Ising square-lattice fragment of six spins with a mode that reaches one spin

With Pauli matrices X, Y, Z, and no cut-off on the quanta, whose energy is the unit,
H = h + a†a + gV(a + a†), g = 1,
h = 0.5(X₁ + X₂ + X₃ + X₄ + X₅ + X₆) − 0.25(Z₁Z₂ + Z₂Z₃ + Z₂Z₅ + Z₂Z₆ + Z₃Z₄ + Z₄Z₅),
V = Z₆.
Enclose the lowest energy E.

Bounds are rounded outwards (lower ones down, upper ones up). Gaps come from the printed numbers.

h has the lowest level −3.2033. With |A|² = A†A, dropping |a + gV|² leaves h − V² ≥ −4.204, where
V² = 1.
The bound ignores the commutators
C = [h, V] = −iY₆,
D = [V, C] = −2X₆,
C†C = 1.

Eigenstates have ⟨[H, Va]⟩ = ⟨(C − V)a − gV²⟩ = 0. Adding cg times this and its adjoint turns the square into |a + g(1 − c)V − gcC|², and leaves h − g²[(1 + c²)V² − c(1 − c)D + c²C†C]. Its lowest level, a lower bound on E for any c, is at least −4.008 at c = 0.15, −3.983 at 0.2, −3.979 at 0.25, −3.995 at 0.3 and −4.085 at 0.4 (near the best of eleven values tried, 30 ms in all). For c = 0.25 the operator is
h − 1.0625V² + 0.1875D − 0.0625C†C = −1.125 + 0.5(X₁ + X₂ + X₃ + X₄ + X₅) + 0.125X₆ − 0.25(Z₁Z₂ + Z₂Z₃ + Z₂Z₅ + Z₂Z₆ + Z₃Z₄ + Z₄Z₅).

The adiabatic bound works with the coordinate q = (a + a†)/2 instead. The zero-point energy of an oscillator of frequency κ gives a†a ≥ (1 − κ²)q² − (1 − κ)/2, and what is left can be minimized at each q. The lowest level of h + 2qV is concave in q, so it lies above its chords, and its slope is at most 2 in size. At q = 0, ±0.2, …, ±1.2 it is at least −3.204, −3.361, −3.678, −4.041, −4.421, −4.807, −5.198. With κ = 0.25 the worst piece is −2.852 − 1.955q + 0.9375q² − 0.375, at q ≈ 1.043, so E ≥ −4.247. A finer grid gives −4.246 at κ = 0.25, and a coherent state at q = 0.95 gives E ≤ −3.807.

Ritz gives −3.630 with 1 quantum, −3.786 with 2, −3.8714 with 4 and −3.8785292 with 8. From below, E ≥ x if every 64×64 pivot Fₙ = h + n − x − (n + 1)g²VFₙ₊₁⁻¹V is positive, where a completed square shows Fₙ ≥ n/2 for large n. With that and Ritz at 19 quanta, E is in [−3.8785335, −3.8785334] (0.1 s). Relative to the shift from h's level (≈ 0.675) the gaps are 48% (square), 15% (commutator) and 54% (adiabatic).

uncertified means | h | D
lowest level at c = 0 | −3.20 | 1.92
at c = 0.25 | −3.18 | 1.76
Ritz state, with ⟨a†a⟩ ≈ 0.72 | −2.95 | 0.82

As g varies, with the lower bounds on the left:
g | square | commutator (c) | adiabatic (κ) | E | coherent state
0.25 | −3.266 | −3.252 (0.25) | −3.278 (0.88) | [−3.237, −3.236] | −3.203
0.5 | −3.454 | −3.395 (0.25) | −3.481 (0.6) | [−3.343, −3.342] | −3.208
0.75 | −3.766 | −3.636 (0.25) | −3.805 (0.35) | [−3.544, −3.543] | −3.411
1 | −4.204 | −3.979 (0.25) | −4.246 (0.25) | [−3.879, −3.878] | −3.807
1.5 | −5.454 | −5.123 (0.1) | −5.499 (0.1) | [−5.035, −5.034] | −5.025
2 | −7.204 | −6.870 (0.05) | −7.250 (0.05) | [−6.766, −6.765] | −6.764